A relativistic kinetic energy with a linear-plus-quadratic potential in three dimensions

(a) A particle in three dimensions has H = √(p² + M²) + V with M = 0 and V = r² + r (ħ = c = 1). Enclose its lowest energy E₀ with angular momentum ℓ = 1.
(b) As in (a), with V = r² + 4r.
(c) As in (a), with V = r² + 9r.

Bounds are rounded outwards (lower ones down, upper ones up), and Kato's constant is rounded down. Gaps and percentages come from the rounded numbers as printed.

(a) Writing ψ = rYf(r), with Y a spherical harmonic, makes f a radial function in 5 dimensions, on which |p| acts as it does there. As e^(−t|p|) preserves positivity, Barta's |p| ≥ (|p|φ)/φ holds for φ > 0. On the Poisson kernel b(b² + r²)^(−3), and on its integral over b, |p| acts as −∂/∂b.

Kato's inequality has the constant π/2 > 25/16 here, so |p| ≥ (25/16)/r. With U = V + (25/16)/r,
  r(U − 27/8) = r³ + r² − 27r/8 + 25/16 = r(r − 3/4)² + (5/2)(r − 63/80)² + 31/2560 ≥ 0
so E₀ ≥ 27/8 = 3.375.

φ = (16/25 + r²)^(−2) gives |p| ≥ (16/5)/(16/25 + r²). With U = V + (16/5)/(16/25 + r²),
  (25r² + 16)(U − 391/100) = 25r⁴ + 25r³ − 327r²/4 + 16r + 436/25 = (r − 9/10)²(25r² + 70r + 71/4) + (25/4)(r − 7/10)² ≥ 0
so E₀ ≥ 391/100 = 3.91.

φ = (36/25 + r²)^(−3) gives |p| ≥ (6 − 5r²/6)/(36/25 + r²). With U = V + (6 − 5r²/6)/(36/25 + r²),
  (25r² + 36)(U − 81/20) = 25r⁴ + 25r³ − 1033r²/12 + 36r + 21/5 = r(r − 4/5)²(25r + 65) + (28/15)(r − 3/2)² + r²/20 ≥ 0
so E₀ ≥ 81/20 = 4.05.

Upper bound. The state f = e^(−a²r²/2) has ⟨H⟩ = 8a/(3√π) + 5/(2a²) + 8/(3√π·a). That is least near a = 1.71, and a = 5/3 gives E₀ ≤ 40/(9√π) + 9/10 + 8/(5√π) < 4.311.

So 4.050 ≤ E₀ ≤ 4.311, a gap of 6.1% of the height above M + min V (4.29). Numerically (uncertified) E₀ ≈ 4.2934. On the same scale the lower bounds 3.375, 3.910 and 4.050 miss it by 21%, 8.9% and 5.7%, and the upper by 0.41%.

(b) Kato's inequality has the constant π/2 > 25/16 here, so |p| ≥ (25/16)/r. With U = V + (25/16)/r,
  r(U − 16/3) = r³ + 4r² − 16r/3 + 25/16 = r(r − 1/2)² + 5(r − 67/120)² + 11/2880 ≥ 0
so E₀ ≥ 16/3 > 5.33.

φ = (9/25 + r²)^(−2) gives |p| ≥ (12/5)/(9/25 + r²). With U = V + (12/5)/(9/25 + r²),
  (25r² + 9)(U − 97/16) = 25r⁴ + 100r³ − 2281r²/16 + 36r + 87/16 = r(r − 5/8)²(25r + 525/4) + (751/64)(r − 2/3)² + 289r/768 + 2/9 ≥ 0
so E₀ ≥ 97/16 > 6.06.

φ = (961/1600 + r²)^(−3) gives |p| ≥ (31/8 − 40r²/31)/(961/1600 + r²). With U = V + (31/8 − 40r²/31)/(961/1600 + r²),
  (1600r² + 961)(U − 156/25) = 1600r⁴ + 6400r³ − 343713r²/31 + 3844r + 5084/25 = r(r − 7/10)²(1600r + 8640) + (6959/31)(r − 30194/34795)² + 238824/6959 ≥ 0
so E₀ ≥ 156/25 = 6.24.

Upper bound. The state f = e^(−a²r²/2) has ⟨H⟩ = 8a/(3√π) + 5/(2a²) + 32/(3√π·a). That is least near a = 2.33, and a = 5/2 gives E₀ ≤ 20/(3√π) + 2/5 + 64/(15√π) = 2/5 + 164/(15√π) < 6.57.

So 6.24 ≤ E₀ ≤ 6.57, a gap of 5.1% of the height above M + min V (6.51). Numerically (uncertified) E₀ ≈ 6.513. On the same scale the lower bounds 5.33, 6.06 and 6.24 miss it by 18%, 7.0% and 4.2%, and the upper by 0.88%.

(c) Kato's inequality has the constant π/2 > 25/16 here, so |p| ≥ (25/16)/r. With U = V + (25/16)/r,
  r(U − 61/8) = r³ + 9r² − 61r/8 + 25/16 = r(r − 1/2)² + 10(r − 63/160)² + 31/2560 ≥ 0
so E₀ ≥ 61/8 > 7.62.

φ = (4/25 + r²)^(−2) gives |p| ≥ (8/5)/(4/25 + r²). With U = V + (8/5)/(4/25 + r²),
  (25r² + 4)(U − 69/8) = 25r⁴ + 225r³ − 1693r²/8 + 36r + 11/2 = (r − 1/2)²(25r² + 250r + 4) + (225/8)(r − 2/5)² ≥ 0
so E₀ ≥ 69/8 > 8.62.

φ = (81/256 + r²)^(−3) gives |p| ≥ (45/16 − 16r²/9)/(81/256 + r²). With U = V + (45/16 − 16r²/9)/(81/256 + r²),
  (256r² + 81)(U − 80/9) = 256r⁴ + 2304r³ − 7949r²/3 + 729r = 256r²(r − 1/2)² + 2560r(r − 8141/15360)² + 908759r/92160 ≥ 0
so E₀ ≥ 80/9 > 8.88.

Upper bound. The state f = e^(−a²r²/2) has ⟨H⟩ = 8a/(3√π) + 5/(2a²) + 24/(√π·a). That is least near a = 3.17, and a = 3 gives E₀ ≤ 8/√π + 5/18 + 8/√π = 5/18 + 16/√π < 9.31.

So 8.88 ≤ E₀ ≤ 9.31, a gap of 4.7% of the height above M + min V (9.23). Numerically (uncertified) E₀ ≈ 9.230. On the same scale the lower bounds 7.62, 8.62 and 8.88 miss it by 17%, 6.6% and 3.8%, and the upper by 0.87%.